Rydberg blockade on a 24-site patch of the maple-leaf lattice, at detuning Δ = 2

24 atoms sit on a triangular grid of spacing 1 (dots are empty):
 .   .   1   .   .   .   2   .   .
   .   .   3   .   .   4   .   .
 .   .   .   5   .   6   .   .   .
   .   .   .   7   8   .   .   .
 9  10  11  12   .  13  14  15  16
   .   .   .  17  18   .   .   .
 .   .   .  19   .  20   .   .   .
   .   .  21   .   .  22   .   .
 .   .  23   .   .   .  24   .   .
A radius of 1.9 blockades 42 pairs. No such pair may be doubly excited. In units of half the Rabi frequency, H = −Σ σˣᵢ − Δk on the allowed configurations, where k counts excited atoms and Δ = 2. Bound the lowest energy E₀.

Bounds, including those on Hψ/ψ, ⟨k⟩ and the cliques' levels, are rounded outwards (lower ones down, upper ones up). Widths come from the printed bounds.

Keeping the blockade only inside the cliques {1,3}, {2,4}, {5}, {6,7,8,13}, {9,10}, {11}, {12,17,18,19}, {14}, {15,16}, {20}, {21,23}, {22,24} enlarges the space, which can only lower the energy. Each clique is then a superatom whose drive grows as √size, with lowest level −(2 + √(4 + 4×4))/2 > −3.237, −(2 + √(4 + 4×2))/2 > −2.733 and −(2 + √(4 + 4×1))/2 > −2.415, so E₀ ≥ −2×3.237 − 6×2.733 − 4×2.415 = −32.532.

Off-diagonal elements are ≤ 0, so E₀ ≥ min Hψ/ψ for any ψ > 0 (Barta). The N(k) configurations with k excitations leave at most F(k) atoms free to be excited. Take ψ = 1.36ᵏ. Then Hψ/ψ (last column) is lowest for an excited set that leaves the most free:
k | N | such a set | its free atoms | F | −k/1.36 − 2k − 1.36F ≥
0 | 1 | {} | {1…24} | 24 | −32.64
1 | 24 | {1} | {2,4…24} | 22 | −32.66
2 | 234 | {1,2} | {5…24} | 20 | −32.68
3 | 1242 | {1,2,9} | {5,6,7,8,11…24} | 18 | −32.69
4 | 3996 | {1,2,9,16} | {5,6,7,8,11,12,13,14,17…24} | 16 | −32.71
5 | 8130 | {1,2,9,16,23} | {5,6,7,8,11,12,13,14,17,18,19,20,22,24} | 14 | −32.72
6 | 10,523 | {1,2,9,16,23,24} | {5,6,7,8,11,12,13,14,17,18,19,20} | 12 | −32.74
7 | 8484 | {1,2,5,6,9,11,16} | {14,18…24} | 8 | −30.03
8 | 4086 | {1,2,5,6,9,11,14,16} | {19…24} | 6 | −30.05
9 | 1134 | {1,2,5,6,9,11,14,16,19} | {20,22,23,24} | 4 | −30.06
10 | 189 | {1,2,5,6,9,11,14,16,19,23} | {20,22,24} | 3 | −31.44
11 | 18 | {1,2,5,6,9,11,14,16,19,20,23} | {24} | 1 | −31.45
12 | 1 | {1,2,5,6,9,11,14,16,19,20,23,24} | {} | 0 | −32.83
So this ψ gives E₀ ≥ −32.83. From above, ψ = 4ᵏ weights the rows by N×16ᵏ, mostly k = 8 (1.9%), k = 9 (8.6%), k = 10 (23.0%), k = 11 (35.0%) and k = 12 (31.1%). The unrounded weights give ⟨k⟩ ≥ 10.839, so E₀ ≤ −(2 + 2/4)⟨k⟩ ≤ −27.09.

Now let ψ be any function of k. Barta gives E₀ ≥ −30.77 if every ratio r(k) = ψ(k+1)/ψ(k) has F(k)r(k) ≤ 30.77 − 2k − k/r(k−1). Rounding each down:
  r(0) = 30.77/24 → 1.28208
  r(1) = (30.77 − 2 − 1/1.28208)/22 → 1.27227
  r(2) = (30.77 − 4 − 2/1.27227)/20 → 1.2599
  r(3) = (30.77 − 6 − 3/1.2599)/18 → 1.24382
  r(4) = (30.77 − 8 − 4/1.24382)/16 → 1.22213
  r(5) = (30.77 − 10 − 5/1.22213)/14 → 1.19134
  r(6) = (30.77 − 12 − 6/1.19134)/12 → 1.14447
  r(7) = (30.77 − 14 − 7/1.14447)/8 → 1.3317
  r(8) = (30.77 − 16 − 8/1.3317)/6 → 1.46044
  r(9) = (30.77 − 18 − 9/1.46044)/4 → 1.65186
  r(10) = (30.77 − 20 − 10/1.65186)/3 → 1.57207
  r(11) = (30.77 − 22 − 11/1.57207)/1 → 1.77285
and finally 30.77 − 24 − 12/1.77285 ≈ 0.0012 ≥ 0. This is a tridiagonal eigenproblem with squared off-diagonals (k+1)F(k) = 24, 44, 60, 72, 80, 84, 84, 64, 54, 40, 33, 12. Rayleigh's upper bound replaces F(k) by its mean (k+1)N(k+1)/N(k), giving 24, 2²×234/24 ≈ 39.0, 3²×1242/234 ≈ 47.8, 4²×3996/1242 ≈ 51.5, 5²×8130/3996 ≈ 50.9, 6²×10523/8130 ≈ 46.6, 7²×8484/10523 ≈ 39.5, 8²×4086/8484 ≈ 30.8, 9²×1134/4086 ≈ 22.5, 10²×189/1134 ≈ 16.7, 11²×18/189 ≈ 11.5, 12²×1/18 ≈ 8.00.

Or each excited atom brings its own factor:
atoms | neighbours | factor | true occupation ≈
1, 2, 9, 16, 23, 24 | 1: {3} | 1.98 | 0.85
3, 4, 10, 15, 21, 22 | 3: {1,5} | 0.67 | 0.003
5, 6, 11, 14, 19, 20 | 5: {3,7,8,12} | 1.98 | 0.84
7, 8, 12, 13, 17, 18 | 7: {5,6,8,11,12,13,17} | 0.39 | 0.0002
Of the 38,062 configurations, none is worse than the first of these three:
  none excited, all free: −12×1.98 − 6×0.67 − 6×0.39 ≥ −30.120
  {3,4,10,12,13,15,21,22} excited, none free: −16 − 6/0.67 − 2/0.39 ≥ −30.084
  {1,2,5,6,10,14,16,17,21,22} excited, none free: −20 − 6/1.98 − 3/0.67 − 1/0.39 ≥ −30.073
So E₀ ≥ −30.120, against −32.83 with one factor.

Barta's and Rayleigh's bounds, each optimized separately, with parameters counted after symmetry and widths relative to the 5.0244 that driving provably gains below −24:
  ψ(k), from the two tridiagonal eigenvalues (12 parameters): [−30.7700, −27.1272], 73%
  a factor per excited atom (4 parameters, 0.1 s): [−30.0736, −29.0218], 21%
  × a function of k (15 parameters, 0.3 s): [−29.4706, −29.0221], 8.9%
  × a factor per free atom (18 parameters, 0.5 s): [−29.0522, −29.0243], 0.56%
  × pair factors at distance 2 in the blockade graph (24 parameters, 0.6 s): [−29.0402, −29.0244], 0.31%
  eigenvector (all 38,062 configurations, 0.1 s): [−29.0245, −29.0244]

Eigenvectors also give E₀ ≥ −26.5259 at Δ = 1.75 and −31.5991 at 2.25. By concavity in Δ, the ground state's ⟨k⟩ lies between 4(29.0244 − 26.5259) = 9.994 and 4(31.5991 − 29.0244) = 10.2988.